Choosing N-representability conditions beyond P, Q and G: 7 electrons in 7 orbitals of the radical [AlH2][SiH][AlH2] with the three bonds at Si each 8° out of plane

The radical Al₂H₅Si (SMILES [AlH2][SiH][AlH2], with its heavy atoms numbered from the left), with the three bonds at Si each 8° out of plane. Bond lengths in Å: Al1–Si, Si–Al3 2.41; Si–H6 1.53. We keep 7 electrons in 7 atom-centred combinations of ROHF/def2-SVP orbitals of the doublet, and freeze the other 38. They are 1 = sp(Si→H6), 2 = s(H6), 3 = sp(Al1→Si), 4 = sp(Si→Al1), 5 = sp(Si→Al3), 6 = sp(Al3→Si), 7 = p(Si).

H = Σ h_pq E_pq + ½ Σ (pq|rs)(E_pq E_rs − δ_qr E_ps), where E_pq = a_p†a_q + b_p†b_q, and a and b annihilate up and down electrons. Our bounds are for this finite model, defined by these rounded integrals, with h_pq = h_qp, (pq|rs) = (qp|rs) = (rs|pq) and all others zero. Repulsion integrals under 8 were replaced by their mean field. All energies are in millihartree.
h11 = −2210, h22 = −2089, h33 = −1592, h44 = −2265, h55 = −2265, h66 = −1592, h77 = −2051, h12 = −275, h13 = −51, h14 = −112, h15 = −112, h16 = −51, h17 = −13, h23 = −25, h24 = −34, h25 = −34, h26 = −25, h27 = 3, h34 = −286, h35 = −30, h36 = −62, h37 = 7, h45 = −84, h46 = −30, h47 = −20, h56 = −286, h57 = −20, h67 = 7
(11|11) = 451, (11|22) = 373, (11|33) = 236, (11|44) = 382, (11|55) = 382, (11|66) = 236, (11|77) = 338, (22|22) = 756, (22|33) = 189, (22|44) = 269, (22|55) = 269, (22|66) = 189, (22|77) = 259, (33|33) = 398, (33|44) = 309, (33|55) = 212, (33|66) = 147, (33|77) = 228, (44|44) = 500, (44|55) = 354, (44|66) = 212, (44|77) = 343, (55|55) = 500, (55|66) = 309, (55|77) = 343, (66|66) = 398, (66|77) = 228, (77|77) = 342
(12|12) = 13, (14|14) = 44, (15|15) = 44, (17|17) = 30, (34|34) = 12, (35|35) = 8, (37|37) = 8, (45|45) = 23, (46|46) = 8, (47|47) = 38, (56|56) = 12, (57|57) = 38, (67|67) = 8
(11|12) = 14, (11|13) = 9, (11|14) = 33, (11|15) = 33, (11|16) = 9, (11|35) = 12, (11|46) = 12, (22|12) = 16, (22|13) = 13, (22|14) = 35, (22|15) = 35, (22|16) = 13, (22|24) = −14, (22|25) = −14, (22|27) = −8, (22|45) = −18, (33|13) = −9, (33|14) = 11, (33|15) = −13, (33|34) = 27, (33|35) = −24, (33|37) = −9, (33|46) = 19, (44|12) = −10, (44|14) = 20, (44|15) = −18, (44|16) = 11, (44|25) = 9, (44|34) = 28, (44|45) = 12, (44|46) = 28, (44|57) = −8, (55|12) = −10, (55|13) = 11, (55|14) = −18, (55|15) = 20, (55|24) = 9, (55|35) = 28, (55|45) = 12, (55|47) = −8, (55|56) = 28, (66|14) = −13, (66|15) = 11, (66|16) = −9, (66|35) = 19, (66|46) = −24, (66|56) = 27, (66|67) = −9, (77|14) = 9, (77|15) = 9, (77|34) = 10, (77|35) = 8, (77|46) = 8, (77|47) = 11, (77|56) = 10, (77|57) = 11
(12|14) = 9, (12|15) = 9, (14|45) = −16, (14|46) = 9, (15|35) = 9, (15|45) = −16, (17|47) = 11, (17|57) = 11, (47|57) = 17

How cheaply can we bound the energy E of the lowest doublet to within 0.4? The variational 2-RDM (two-electron reduced density matrix) lower bound, or bootstrap, is a semidefinite program. Its unknowns are the one- and two-body moments (expectation values), and it minimizes ⟨H⟩ under conditions that the true state meets. The moments that it finds, the minimizer, need not be those of any state. They can be taken real, and averaged over spin rotations. For an open shell, averaging over rotations makes the program smaller but the bound weaker. We start with the sum rules ⟨N⟩ = 7, ⟨E_pq N⟩ = 7⟨E_pq⟩ and ⟨S²⟩ = ¾, and with ⟨O†O⟩ ≥ 0 for every O that removes two electrons (the P condition), adds two (Q) or moves one (G). At each step we try further conditions, going on to larger ones, up to a limit, if none gains much. We shortlist them by their results, and from that list keep the cheapest that meets the target, or else the cheapest that gains at least two thirds as much as the best.

For orbital 1, say, α1 = a1†a1, β1 = b1†b1, α1′ = 1 − α1, n1 = E11, q1 = n1 − 1, S1 is its spin, and s1 projects on single occupation. A configuration lists the number of electrons in each orbital. The upper bound comes from a trial state, here the lowest doublet eigenvector, at −9708.923. Its main configurations, with their weights rounded down, are 1111111 17.4%, 1111201 10.5%, 1102111 10.5%, 0211111 7.0%, 1102201 5.6%, 0211201 4.6%. Numbers are computed in floating point unless they are called proved. Proved bounds are rounded outwards. Unproved energies and gains can be off by 1 in their last digit, as we round them so that they add up. Working uses the printed numbers, an expectation value given without working uses the unrounded moments, and a 0 may be a small number rounded.

Step 1. P, Q and G give −9716.314, which leaves a gap of 7.391. We show a few of the moments, rounded, in units of 10⁻⁴. We mostly pick ones that differ a lot from the trial state's, or that a test below depends on.
moment | meaning | trial state | minimizer
S1·S2 | spin correlation of sp(Si→H6) and s(H6) | −4427 | −4488
S1·S7 | spin correlation of sp(Si→H6) and p(Si) | 273 | 375
S3·S7 | spin correlation of sp(Al1→Si) and p(Si) | −230 | −334
S4·S7 | spin correlation of sp(Si→Al1) and p(Si) | 216 | 319
S5·S7 | spin correlation of sp(Si→Al3) and p(Si) | 216 | 319
E41 | an electron from sp(Si→H6) to sp(Si→Al1) | 126 | 149
E54 | an electron from sp(Si→Al1) to sp(Si→Al3) | 327 | 352
Against the trial state, the minimizer changes the terms of H that move no electrons by −7.06. Among the others, it saves most on moving an electron from sp(Si→Al1) to sp(Si→Al3) (−1.74), then an electron from sp(Si→H6) to sp(Si→Al1) (−1.40), then an electron from sp(Si→H6) to sp(Si→Al3) (−1.40).

Erdahl's T1 condition is ⟨O†O + OO†⟩ ≥ 0 for any sum O of products of three annihilators. The three-body terms cancel. T2 is like T1, but for products of a creator followed by two annihilators. The negative eigenvalues of the whole T1 matrix, over spin orbitals, add up to −2401 in those units, with most weight on products of the orbitals 127 (6%), 347 (6%), 567 (6%) and 124 (3%). Those of T2 add up to −11200, led by 3†56 (1%), 6†34 (1%), 7†34 (1%) and 7†56 (1%).

To find the numbered tests, we scan thousands of simple inequalities at the minimizer, and pick a few that it breaks, favouring short ones with a large estimated gain. For contrast, we sometimes add one that it meets.

(1) W = 5 S1·S2 − 3 S1·S7 vanishes unless sp(Si→H6) has an unpaired electron. If only orbital 2 has one too, W ≥ −15/4, and if only 7 has, W ≥ −¾. If both have, W is ½ in the quartet and −4 or 3 in the doublets. So W ≥ −4 s1.
⟨4 s1 + 5 S1·S2 − 3 S1·S7⟩ = 4(6003) + 5(−4488) − 3(375) = 447, so it holds. The trial state gives 833.

(2) While p(Si) holds one electron, the other orbitals have spin 0 or 1, to make ½ in all. Then S7·S = ½(S² + S7² − (S − S7)²) is ¾ or −¼. So S7·S ≤ ¾ s7.
⟨S7·S⟩ = ⟨¾ s7 + S1·S7 + S2·S7 + S3·S7 + S4·S7 + S5·S7 + S6·S7⟩ = ¾(9831) + 375 + (−330) + (−334) + 319 + 319 + (−334) ≈ 7388
⟨¾ s7 − S7·S⟩ = ¾(9831) − 7388 = −14.75, which is impossible. The trial state gives 45. Mixing in 14.75/59.75 ≈ 25% of the trial state would repair it, so alone it can close at most that much of the gap.

(3) This tests the spins and occupations of sp(Si→H6), s(H6) and p(Si) with the T2 operators u = a7†a1a2 and v = b7†b1a2, writing (u,v) for ⟨u†v + vu†⟩.
(u,u) = ⟨α1α2α7′ + α1′α2′α7⟩ = ⟨¼ + ¼ q1q2 − ¼ q1q7 − ¼ q2q7 + ⅓ S1·S2 − ⅓ S1·S7 − ⅓ S2·S7⟩ = 2500 + ¼(−3968) − ¼(1) − ¼(−19) + ⅓(−4488) − ⅓(375) − ⅓(−330) = 1.5
(v,v) = ⟨β1α2β7′ + β1′α2′β7⟩ = ⟨¼ + ¼ q1q2 − ¼ q1q7 − ¼ q2q7 − ⅓ S1·S2 − ⅓ S1·S7 + ⅓ S2·S7⟩ = 2500 + ¼(−3968) − ¼(1) − ¼(−19) − ⅓(−4488) − ⅓(375) + ⅓(−330) = 2773.5
(u,v) = ⟨a1†b7†b1a7⟩ = ⟨−⅔ S1·S7⟩ = −⅔(375) = −250
For O = 13u + v, (O,O) = 169(1.5) + 2773.5 + 26(−250) = −3473, which is impossible. The trial state gives 2194. So alone it can close at most 3473/5667 ≈ 61% of the gap.

T2′ extends T2 by letting each of its two squares add its own single annihilators, on any of the same orbitals, to O. Braces limit O to some orbitals. Three sets in braces give the orbitals for each of O's three factors. We can ask that a few orbitals have a positive reduced density matrix, with only the electron numbers and spins that the other orbitals can complete. Its higher moments are new unknowns, shared with any other condition on those orbitals.
A condition's cost is its number of Lagrange multipliers: one for an equation or inequality, and r(r + 1)/2 for each spin block with r rows, which makes 3724 for P, Q and G. Its least eigenvalue is that of its matrix at the current minimizer, in the moments' units, with a row for each distinct product of operators. Its gain is the rise in the bound when we add it and solve again. A density matrix has a row for each allowed state. Higher moments are chosen to make the least eigenvalue as large as possible, even where kept conditions share them.
To search for good orbitals for a type of condition, we estimate the gains of many choices, solve with up to three of the most promising, and list the best. Other candidates may just take the orbitals of a numbered test. In all we solve with 27 conditions, and list 11.
condition | cost | least eigenvalue | gain
(2) alone | 1 | – | 0.042
(3) alone | 1 | – | 0.094
(2) for every choice of orbitals | 7 | – | 0.042
density matrix of {1,2,7} | 105 | −5.7 | 0.512
T2 on {1,2,3}†{7}{1,2,7} | 141 | −60 | 0.347
T1 on {1,2,3,7} | 220 | −64 | 0.489
T2′ on {1,2,7}†{1,7}{2,7} | 423 | −62 | 0.386
T2′ on {1,2,7} | 606 | −63 | 0.401
T1 on {3,4,5,6,7} | 875 | −52 | 1.626
T2 on {2,3,4,5,6,7}†{5,6,7}{5,6,7} | 1656 | −48 | 0.833
T2′ on {1,3,4,5,6}†{3,4,7}{3,4,7} | 1773 | −44 | 0.771
We keep T1 on {3,4,5,6,7}, and the gap falls to 5.765.

Step 2.
moment | meaning | trial state | minimizer
S1·S2 | spin correlation of sp(Si→H6) and s(H6) | −4427 | −4499
S1·S7 | spin correlation of sp(Si→H6) and p(Si) | 273 | 361
S4·S5 | spin correlation of sp(Si→Al1) and sp(Si→Al3) | 2 | −28
E41 | an electron from sp(Si→H6) to sp(Si→Al1) | 126 | 160
E51 | an electron from sp(Si→H6) to sp(Si→Al3) | 126 | 160

The negative eigenvalues of T1 add up to −1429, led by 127 (11%), 124 (4%), 125 (4%) and 347 (4%). Those of T2 add up to −6683, led by 7†12 (2%), 1†17 (2%), 1†12 (2%) and 3†12 (2%).

(4) An odd number of electrons in sp(Si→H6), s(H6) and p(Si) leaves a net spin. With Y = q1 + q2 + q7 and T = S1 + S2 − S7, Y + 2Tz is odd, so its square is at least 1, and averaging over rotations gives 3Y² + 4T² ≥ 3.
⟨Y²⟩ = ⟨3 − s1 − s2 − s7 + 2 q1q2 + 2 q1q7 + 2 q2q7⟩ = 30000 − 6018 − 6044 − 9827 + 2(−3950) + 2(−7) + 2(−12) = 173
⟨T²⟩ = ⟨¾ s1 + ¾ s2 + ¾ s7 + 2 S1·S2 − 2 S1·S7 − 2 S2·S7⟩ = ¾(6018) + ¾(6044) + ¾(9827) + 2(−4499) − 2(361) − 2(−305) ≈ 7307
⟨3Y² + 4T² − 3⟩ = 3(173) + 4(7307) − 30000 = −253, which is impossible. The trial state gives 502.

(5) This tests the spins and occupations of sp(Si→H6), s(H6) and p(Si) with the T2 operators u = E71a2, v = E72a1 and w = E74a2.
(u,u) = ⟨½ + ½ q1q2 − ½ q1q7 − ½ q2q7 − 2 S1·S7⟩ = 2312
(v,v) = ⟨½ + ½ q1q2 − ½ q1q7 − ½ q2q7 − 2 S2·S7⟩ = 3645
(w,w) = ⟨½ + ½ q2q4 − ½ q2q7 − ½ q4q7 − 2 S4·S7⟩ = 4697
(u,v) = ⟨−¼ − ¼ q1q2 + ¼ q1q7 + ¼ q2q7 − S1·S2 + S1·S7 + S2·S7⟩ = 3038
(u,w) = ⟨½ E41 + ½ E41q2 + E71E47⟩ = −303
(v,w) = ⟨½ E21E42 − ½ E71E47⟩ = 158
For O = 12u − 10v + w, (O,O) = 144(2312) + 100(3645) + 4697 − 240(3038) + 24(−303) − 20(158) = −37427, which is impossible. The trial state gives 11858. So alone it can close at most 37427/49285 ≈ 76% of the gap.

Three-positivity is ⟨O†O⟩ ≥ 0 for every O with terms of degree one and three, with the three-body moments as new unknowns.
We solve with 16 conditions, and list 10.
condition | cost | least eigenvalue | gain
(5) alone | 1 | – | 0.357
(5) with any coefficients | 6 | −154 | 0.361
(4) for every choice of orbitals | 105 | – | 0.050
density matrix of {1,2,7} | 105 | −6.1 | 0.665
T2 on {1,2,4,5}†{7}{1,2,4,7} | 484 | −75 | 0.647
T1 on {1,2,4,5,7} | 875 | −75 | 0.997
density matrix of {1,2,3,7} | 943 | −1.7 | 0.999
three-positivity on {1,2,7} | 1094 | −40 | 0.641
T2 on {2,3,4,5,6,7}†{5,6,7}{5,6,7} | 1656 | −9.9 | 0.056
T2′ on {1,2,4,5}†{4,7}{1,2,7} | 1695 | −79 | 0.735
The last addition has raised the gain of the density matrix of {1,2,7} from 0.512 to 0.665. We keep T1 on {1,2,4,5,7}, and the gap falls to 4.768.

Step 3.
moment | meaning | trial state | minimizer
S3·S5 | spin correlation of sp(Al1→Si) and sp(Si→Al3) | −7 | 28
S4·S5 | spin correlation of sp(Si→Al1) and sp(Si→Al3) | 2 | −35
S4·S6 | spin correlation of sp(Si→Al1) and sp(Al3→Si) | −7 | 28
E41 | an electron from sp(Si→H6) to sp(Si→Al1) | 126 | 160
E51 | an electron from sp(Si→H6) to sp(Si→Al3) | 126 | 160

The negative eigenvalues of T1 add up to −1121, led by 347 (4%), 567 (4%), 127 (4%) and 123 (4%). Those of T2 add up to −5263, led by 4†34 (1%), 5†56 (1%), 3†34 (1%) and 6†56 (1%).

We solve with 20 conditions, and list 9.
condition | cost | least eigenvalue | gain
density matrix of {1,2,3} | 105 | −0.77 | 0.045
density matrices of {1,2,3}, {1,2,4}, {3,4,7} and {5,6,7} | 420 | −0.77 | 0.148
T1 on {1,2,4,5,6} | 875 | −22 | 0.345
density matrix of {1,2,3,7} | 943 | −0.34 | 0.203
three-positivity on {3,4,7} | 1094 | −3.1 | 0.020
T2′ on {1,3,4,5,6,7}†{2}{1,2,4,5} | 1767 | −28 | 0.356
T1 on {1,2,4,5,6,7} | 2695 | −30 | 1.120
T1 on {1,4,5}{1,2,3,4,5,6}{2,3,4,5,6,7} | 4501 | −35 | 2.441
T2′ on {1,2,4,5,6}†{1,2,5,6}{1,2,5,6} | 4560 | −28 | 0.491
We keep T1 on {1,4,5}{1,2,3,4,5,6}{2,3,4,5,6,7}, and the gap falls to 2.327.

Step 4.
moment | meaning | trial state | minimizer
S3·S5 | spin correlation of sp(Al1→Si) and sp(Si→Al3) | −7 | 23
S4·S5 | spin correlation of sp(Si→Al1) and sp(Si→Al3) | 2 | −30
S4·S6 | spin correlation of sp(Si→Al1) and sp(Al3→Si) | −7 | 23
E41 | an electron from sp(Si→H6) to sp(Si→Al1) | 126 | 142
E54 | an electron from sp(Si→Al1) to sp(Si→Al3) | 327 | 351
Against the trial state, the minimizer changes the terms of H that move no electrons by −1.73. Among the others, it saves most on moving an electron from sp(Si→Al1) to sp(Si→Al3) (−0.99), then an electron from sp(Si→H6) to sp(Si→Al1) (−0.81), then an electron from sp(Si→H6) to sp(Si→Al3) (−0.81).

The negative eigenvalues of T1 add up to −197, led by 477 (7%), 577 (7%), 277 (5%) and 377 (4%). Those of T2 add up to −1149, led by 3†34 (2%), 6†56 (2%), 4†34 (2%) and 5†56 (2%).

Doublet or quartet limits O to that spin.
We solve with 13 conditions, and list 10.
condition | cost | least eigenvalue | gain
T1 on {1,2,5,6,7} | 875 | −8.4 | 0.028
density matrix of {3,4,6,7} | 943 | −0.17 | 0.078
density matrices of {3,4,5,7} and {3,4,6,7} | 1886 | −0.18 | 0.100
T1 on {1,2,4,5,6,7} | 2695 | −14 | 0.120
T2 on {1,2,3,4,5,6}†{1,2,5}{1,2,6} | 4236 | −2.9 | 0.011
all of T1 | 6958 | −20 | 0.593
quartet T2 | 10878 | −16 | 0.423
T2 on {1,2,3,4,5,6} | 27531 | −12 | 0.322
T2′ on {2,3,4,5,6,7} | 30201 | −35 | 0.818
all of T2 | 69874 | −34 | 1.462
The last addition has cut the gain of T1 on {1,2,4,5,6,7} from 1.120 to 0.120. We keep all of T2, and the gap falls to 0.865.

We stop here, as the conditions have grown too costly.

These four additions cost 76125, and fall short of the target. Leaving out each addition in turn would lose 0.000, 0.000, 0.001 and 1.462. For comparison, P, Q and G would leave 1.734 with all of T1 at a cost of 6958, or 0.077 with all of T2′ at a cost of 74781.

For the member of the multiplet with Sz = S, which S₊ annihilates, instead of the average over rotations, P, Q and G alone would cost 10675 and leave an energy gap of 4.265.

For the conditions that we kept, the Lagrange multipliers write H as a constant plus terms with nonnegative expectation values (a sum-of-squares certificate, too long to print). Rounding them and the trial state, checking in exact arithmetic and rounding the result outwards proves −9709.789 ≤ E ≤ −9708.923.
Evaluating the certificate in the trial state shows where the remaining gap is, rounded so as to add up: 0.018 in P, 0.016 in Q, 0.131 in G, 0.009 in T1 on {1,4,5}{1,2,3,4,5,6}{2,3,4,5,6,7} and 0.691 in all of T2. The other conditions have under 0.001 each.